Slowest relaxation of a stirred mixture of 3 species

N particles react by
A + B ⇌ A + C, k = 1 forward, 3 back
B + C ⇌ 2C, k = 1 forward, 3 back
at rates k·nn′/N, or k·n(n − 1)/N for like reactants. Bound the master equation's least nonzero decay rate Δ, over all compositions, as N → ∞.

All bounds are rounded outwards (lower ones down, upper ones up). The percentage width comes from the printed bounds.

Write dp/dt = −Hp/N. Detailed balance holds at A:B:C = 1:3:1, so H is similar to a sum of positive terms hᵢⱼ, one for each pair of particles. It conserves n(B) + n(C). Two particles: H = [[1,−3], [−1,3]] on AB,AC; H = [[1,−6], [−1,6]] on BC,CC; and H = 0 on any other pair. So a pair term has norm 7.

Upper bounds. The fractions obey a′ = 0, b′ = −ab + 3ac − bc + 3c², c′ = ab − 3ac + bc − 3c². Near an equilibrium, linear observables are eigenfunctions up to an error of order 1/√N, so each nonzero eigenvalue x of the linearized dynamics is at least Δ. Among the species present, its matrix is minus the Jacobian. For absent species it is instead minus the rate matrix of one such particle in that background, which counts as lost when a reaction leaves two of them. A search for equilibria with low x gave these examples. By composition A:B:C,
1:0:0 has [[0,0,0], [0,1,−3], [0,−1,3]], x²(x − 4) = 0, so Δ ≤ 4.
0:1:0 has [[1,0,0], [0,0,0], [0,0,1]], x(x − 1)² = 0, so Δ ≤ 1.
0:3:1 has [[0,0,0], [0,1,−3], [0,−1,3]]/4, x²(x − 1) = 0, so Δ ≤ 1.
1:18:6 has [[0,0,0], [0,7,−21], [0,−7,21]]/25, x²(25x − 28) = 0, so Δ ≤ 28/25.
1:3:1 has [[0,0,0], [0,2,−6], [0,−2,6]]/5, x²(5x − 8) = 0, so Δ ≤ 8/5.
1:6:2 has [[0,0,0], [0,1,−3], [0,−1,3]]/3, x²(3x − 4) = 0, so Δ ≤ 4/3.

Lower bounds. H² sums products of pair terms that coincide (≥ 0), share one particle (T) or are disjoint (R ≥ 0). If T + tR ≥ κH for n particles and some fixed t, averaging over the n-subsets of N particles gives T + tR(n − 3)/(N − 3) ≥ κH(N − 2)/(n − 2). For large N the left side is at most H², so Δ ≥ κ/(n − 2). For n = 3, κ is the least generalized eigenvalue away from the zero mode. On the classes of connected states on which H acts:
AAB,AAC: H = [[2,−6], [−2,6]], T = [[8,−24], [−8,24]], κ = 4
ABB,ABC,ACC: H = [[2,−3,0], [−2,5,−12], [0,−2,12]], T = [[2,−9,36], [−6,32,−138], [4,−23,102]], 2κ² − 19κ + 5 = 0, κ = (19 − √321)/4
BBC,BCC,CCC: H = [[2,−6,0], [−2,8,−18], [0,−2,18]], T = [[2,−18,108], [−6,56,−342], [4,−38,234]], κ² − 14κ + 1 = 0, κ = 7 − 4√3
So Δ ≥ 0.0717.
For n = 4, t = 1, κ is the least generalized eigenvalue away from the zero mode. On the classes of connected states on which H acts:
AAAB,AAAC: H = [[3,−9], [−3,9]], T + R = [[24,−72], [−24,72]], κ = 8
AABB,AABC,AACC: H = [[4,−6,0], [−4,9,−18], [0,−3,18]], T + R = [[24,−54,108], [−36,120,−396], [12,−66,288]], κ² − 22κ + 78 = 0, κ = 11 − √43
ABBB,ABBC,ABCC,ACCC: H = [[3,−3,0,0], [−3,7,−12,0], [0,−4,15,−27], [0,0,−3,27]], T + R = [[6,−18,36,0], [−18,72,−198,324], [12,−66,270,−972], [0,12,−108,648]], 2κ³ − 73κ² + 546κ − 288 = 0, κ = 0.5703
BBBC,BBCC,BCCC,CCCC: H = [[3,−6,0,0], [−3,10,−18,0], [0,−4,21,−36], [0,0,−3,36]], T + R = [[6,−36,108,0], [−18,120,−432,648], [12,−96,474,−1800], [0,12,−150,1152]], (κ − 14)(κ² − 35κ + 6) = 0, κ = (35 − √1201)/2
So Δ ≥ 0.0861.

Lower bounds on Δ as n grows. Knabe's version uses only the n-particle gap ε and the pair term's norm, and the other columns are κ/(n − 2):
n | largest matrix | gap ε of H ≥ | Knabe (ε − 7)/(n − 2) | t = 0 | t = 1 | t = 100 | seconds
3 | 3 | 4.376 | none | 0.0717 | 0.0717 | 0.0717 | 0.04
4 | 4 | 4.775 | none | 0.0717 | 0.0861 | 0.140 | 0.04
5 | 5 | 5.196 | none | 0.0717 | 0.100 | 0.207 | 0.04
7 | 7 | 6.106 | none | 0.0717 | 0.129 | 0.335 | 0.06
10 | 10 | 7.645 | 0.0806 | 0.0717 | 0.171 | 0.505 | 0.08
15 | 15 | 10.15 | 0.242 | 0.0717 | 0.242 | 0.718 | 0.1
25 | 25 | 15.74 | 0.38 | 0.0717 | 0.380 | 0.920 | 0.2

So 0.920 ≤ Δ ≤ 1, a width of 8.0% of the upper bound. A worst state (uncertified) at n = 25, t = 100 has mean composition ≈0:86:14%, against 0:75:25% for the nearest tied best equilibrium above.